Two bosons in a triple well, in one dimension

Two bosons (ħ = m = 1) move in the continuum on the whole line, in the potential v(x) = −4 exp(−(x + 2)²) − 3.5 exp(−x²) − 3.5 exp(−(x − 2)²). They have the Gaussian repulsion w(r) = 2 exp(−r²). E is the lowest level, and E′ the second level.

Bounds, including those on v, orbital energies and Onsager's cost, are rounded outwards (lower ones down, upper ones up). Tabulated gaps come from the printed numbers.

Cutting the line at ±6 with Neumann conditions can only lower E, and v ≥ −0.001 outside. With one or two particles out there, their repulsion dropped and the rest bounded as below, the energy is at least −3.167 − 0.001 = −3.168 or −2 × 0.001 = −0.002. So a lower bound for |x| < 6 holds on the whole line, up to −3.168.

Inside the cuts, orbitals 1 to 4 have energies of at least −3.167, −2.812, −2.337, −1.290. Dropping w gives E ≥ −2 × 3.167 = −6.334.

Onsager: w is positive definite, so the two particles with countercharges 0.6, 0.7 and 0.4 at −2, 0 and 2 have energy ≥ 0, self-terms included. In place of their repulsion, v gains 0.6w(|x + 2|) + 0.7w(|x|) + 0.4w(|x − 2|), at a cost of ½(2 + 0.6² + 0.7² + 0.4²)w(0) + 0.7w(2) + 0.24w(4) ≤ 3.036. The new levels inside the cuts give E ≥ −2 × 2.080 − 3.036 = −7.196, worse than dropping w.

A preliminary trial state gives E ≤ −5.93. Bazley's inequality w ≥ P[P(w + c)⁻¹P]⁻¹P − c holds for any projection P and shift c > 0. If P keeps the orbital products with energy under the cutoff −5.93 + c, all others stay at or above −5.93, and a finite matrix gives the bound. For the orbitals (1,1) alone, ⟨w⟩ ≈ 0.866 would become 1/1.479 − 0.3 ≈ 0.376 at c = 0.3. The cutoff −5.63 keeps (1,1) and (1,2), where 1/(w + 0.3) ≈ [[1.479, −0.477], [−0.477, 1.644]]. From unrounded entries and orbital energies, H becomes [[−5.8868, 0.2165], [0.2165, −5.6069]], which gives −6.005. The best trial state's main configurations in the first eight orbitals have these uncertified weights.
orbitals | energy | in that matrix's lowest state | in the best trial state
(1,1) | −2 × 3.167 = −6.334 | 0.7715 | 0.5443
(1,2) | −3.167 − 2.812 = −5.979 | 0.2285 | 0.2324
(2,2) | −2 × 2.812 = −5.624 | left out | 0.1418
(1,3) | −3.167 − 2.337 = −5.504 | left out | 0.0661
(2,3) | −2.812 − 2.337 = −5.149 | left out | 0.0063
(3,3) | −2 × 2.337 = −4.674 | left out | 0.0046
(1,4) | −3.167 − 1.290 = −4.457 | left out | 0.0030
all others | – | under 0.0005 | 0.0015

Rayleigh–Ritz with walls at ±6 gives upper bounds, and gaps are relative to w's effect, 0.395.
c | cutoff | Neumann states | lower | upper | gap | time
0.3 | −5.63 | 2 | −6.01 | −5.63 | 96% | 30 ms
1 | −4.93 | 5 | −5.948 | −5.922 | 6.6% | 30 ms
3 | −2.93 | 13 | −5.9395 | −5.9375 | 0.51% | 20 ms
5 | −0.93 | 33 | −5.939141 | −5.939040 | 0.026% | 30 ms
10 | 4.07 | 97 | −5.939109 | −5.939081 | 0.0071% | 30 ms
30 | 24.07 | 336 | −5.9391025 | −5.9391006 | 0.00048% | 0.11 s
So −5.9391025 ≤ E ≤ −5.9391006. Even without w, the enclosures of the orbital energies would leave a gap of 1.2×10⁻⁶. Removing one particle leaves one particle in [−3.16649, −3.16648], costing 2.7726106 to 2.7726225.

The same method encloses the other states.
state | bound without w (inside the cuts) | main orbitals and weight | lower | upper | minus E
second level | −5.979 | (1,2), 35% | −5.4634667 | −5.4634635 | [0.4756339, 0.4756390]
third level | −5.624 | (2,2), 62% | −5.1259650 | −5.1259619 | [0.8131356, 0.8131406]

Other repulsions give:
w | E | E′ − E
0.2 exp(−r²) | [−6.25229, −6.25228] | [0.35247, 0.35249]
0.5 exp(−r²) | [−6.15398, −6.15397] | [0.35841, 0.35843]
exp(−r²) | [−6.04410, −6.04409] | [0.39184, 0.39186]
3 exp(−r²) | [−5.89122, −5.89120] | [0.53664, 0.53668]